Ranking seven arrangements of He₄⁶⁺ at R = 1.25 bohr

Two electrons (three for doublets and quartets) move in the continuum around fixed charges Z = 2, 2, 2 and 2. In atomic units Ĥ is the sum of h = −∇²/2 − ΣZ/r for each electron and the Coulomb energies among the electrons and among the centres. With R = 1.25, the shapes are:
(a) He(1), He(2), He(3) and He(4) lie on a line in that order, with spacing R (D∞h)
(b) He(1), He(2), He(3) and He(4) go round a rectangle, whose side He(1)–He(2) is R and whose side He(2)–He(3) is 5R/4 (D2h, in the xy plane, with He(1) at (−0.78, −0.63, 0))
(c) He(1), He(2), He(3) and He(4) go round a rectangle, whose side He(1)–He(2) is R and whose side He(2)–He(3) is 3R/2 (D2h, in the xy plane, with He(1) at (−0.94, −0.63, 0))
(d) He(1), He(2), He(3) and He(4) go round a rectangle, whose side He(1)–He(2) is R and whose side He(2)–He(3) is 2R (D2h, in the xy plane, with He(1) at (−1.25, −0.63, 0))
(e) He(1), He(2), He(3) and He(4) lie on a line in that order, with spacings R, 2R/3 and R (D∞h)
(f) He(1), He(2), He(3) and He(4) lie on a line in that order, with spacings R, 3R/2 and R (D∞h)
(g) He(1), He(2), He(3) and He(4) lie on a line in that order, with spacings R, 2R and R (D∞h)
How are their lowest singlets, triplets, doublets and quartets ordered?

Bounds are rounded outwards (lower ones down, upper ones up). Widths come from the printed bounds.

Each shape's own Coulomb energy, and certified bounds on its lowest one-electron levels, are:

shape | centres' energy | lower bounds on the levels of h
(a) | 3·4/1.25 + 2·4/2.5 + 4/3.75 ≈ 13.867 | 1σg −6.315, 1σu −5.562, 2σg −4.654
(b) | 2·4/1.25 + 2·4/1.5625 + 2·4/2.001 ≈ 15.518 | 1ag −6.702, 1b₃u −5.839, 1b₂u −5.344
(c) | 2·4/1.25 + 2·4/1.875 + 2·4/2.253 ≈ 14.217 | 1ag −6.239, 1b₃u −5.721, 1b₂u −4.925
(d) | 2·4/1.25 + 2·4/2.5 + 2·4/2.795 ≈ 12.462 | 1ag −5.615, 1b₃u −5.448, 1b₂u −4.364
(e) | 4/0.8333 + 2·4/1.25 + 2·4/2.0833 + 4/3.3333 ≈ 16.240 | 1σg −7.285, 1σu −5.692, 2σg −4.910
(f) | 2·4/1.25 + 4/1.875 + 2·4/3.125 + 4/4.375 ≈ 12.008 | 1σg −5.531, 1σu −5.324, 2σg −4.308
(g) | 2·4/1.25 + 4/2.5 + 2·4/3.75 + 4/5 ≈ 10.933 | 1σg −5.152, 1σu −5.103, 2σg −3.999

The electrons' repulsion is positive, so filling those levels gives a lower bound, called bare. Bazley's bound restores part of the repulsion, by the Cauchy–Schwarz inequality 1/r₁₂ ≥ (Q r₁₂ Q)⁻¹ on a set Q of orbital pairs. Correlated Gaussians give the upper bound. If that lies below Bazley's bound ρ on the next level of the same symmetry (or a later one, if several are treated together), their residual, weighted by the inverse kinetic energy, gives a third lower bound (Temple and Lehmann). The lowest singlet has no node and so is totally symmetric, while for other spins the lower bounds are taken over every symmetry and Gaussians are tried in the likeliest. The leading configurations' weights are uncertified. Energies below include the centres' own, unrounded. Each enclosure's width is divided by the difference between the table's highest and lowest upper bounds, and braces group overlapping enclosures.

singlet | lowest found | bare | Bazley | best enclosure | width
(a) | ¹Σg⁺ (1σg)² 92% | 1.236 | 2.146 | [2.1903841, 2.1904248] | 0.0020%
(b) | ¹Ag (1ag)² 96% | 2.114 | 2.980 | [3.0087348, 3.0088213] | 0.0043%
(c) | ¹Ag (1ag)² 92% | 1.738 | 2.494 | [2.5189666, 2.5189884] | 0.0011%
(d) | ¹Ag (1ag)² 71% | 1.232 | 1.768 | [1.774748, 1.774774] | 0.0013%
(e) | ¹Σg⁺ (1σg)² 96% | 1.670 | 2.878 | [2.9497770, 2.9497918] | 0.00073%
(f) | ¹Σg⁺ (1σg)² 71% | 0.945 | 1.512 | [1.5245639, 1.5246359] | 0.0036%
(g) | ¹Σg⁺ (1σg)² 55% | 0.629 | 0.980 | [0.9845701, 0.9846034] | 0.0016%

So (g) < (f) < (d) < (a) < (c) < (e) < (b), with (g) the lowest of these by at least 0.5399605. Of 21 comparisons with the upper bounds, the bare bounds settle 9, Bazley's 21 and the best 21. Without the centres' energy the order is (e) < (b) < (c) < (a) < (d) < (f) < (g).

triplet | lowest found | bare | Bazley | best enclosure | width
(a) | ³Σu⁺ 1σg 1σu 98% | 1.989 | 2.555 | [2.5661674, 2.5662007] | 0.0011%
(b) | ³B₃u 1ag 1b₃u over 99% | 2.977 | 3.591 | [3.5987568, 3.5987977] | 0.0014%
(c) | ³B₃u 1ag 1b₃u over 99% | 2.256 | 2.790 | [2.79920367, 2.79920884] | 0.00017%
(d) | ³B₃u 1ag 1b₃u over 99% | 1.399 | 1.808 | [1.81119491, 1.81119847] | 0.00012%
(e) | ³Σu⁺ 1σg 1σu 98% | 3.263 | 3.951 | [3.9633207, 3.9633640] | 0.0015%
(f) | ³Σu⁺ 1σg 1σu 98% | 1.152 | 1.557 | [1.5654126, 1.5654314] | 0.00063%
(g) | ³Σu⁺ 1σg 1σu over 99% | 0.678 | 0.983 | [0.9870069, 0.9870227] | 0.00053%

So (g) < (f) < (d) < (a) < (c) < (b) < (e), with (g) the lowest of these by at least 0.5783899. Of 21 comparisons with the upper bounds, the bare bounds settle 18, Bazley's 21 and the best 21. Without the centres' energy the order is (e) < (b) < (c) < (a) < (d) < (f) < (g).

doublet | lowest found | bare | Bazley | best enclosure | width
(b) | ²B₃u | −3.725 | −1.409 | [−1.34238, −1.33356] | 0.89%
(c) | ²B₃u | −3.983 | −1.876 | [−1.80112, −1.79261] | 0.86%
(d) | ²B₃u | −4.216 | −2.407 | [−2.33305, −2.32546] | 0.77%

No doublet was sought for (a), (e), (f) or (g). For the others (d) < (c) < (b), with (d) the lowest of these by at least 0.52434. Of 3 comparisons with the upper bounds, the bare bounds settle 0, Bazley's 3 and the best 3. Without the centres' energy the order is (b) < (c) < (d).

quartet | lowest found | bare | Bazley | best enclosure | width
(b) | ⁴B₁g | −2.367 | −0.442 | [−0.42050, −0.41620] | 0.41%
(c) | ⁴B₁g | −2.669 | −0.927 | [−0.89579, −0.88992] | 0.57%
(d) | ⁴B₁g | −2.965 | −1.484 | [−1.45938, −1.45247] | 0.67%

No quartet was sought for (a), (e), (f) or (g). For the others (d) < (c) < (b), with (d) the lowest of these by at least 0.55668. Of 3 comparisons with the upper bounds, the bare bounds settle 0, Bazley's 3 and the best 3. Without the centres' energy the order is (b) < (c) < (d).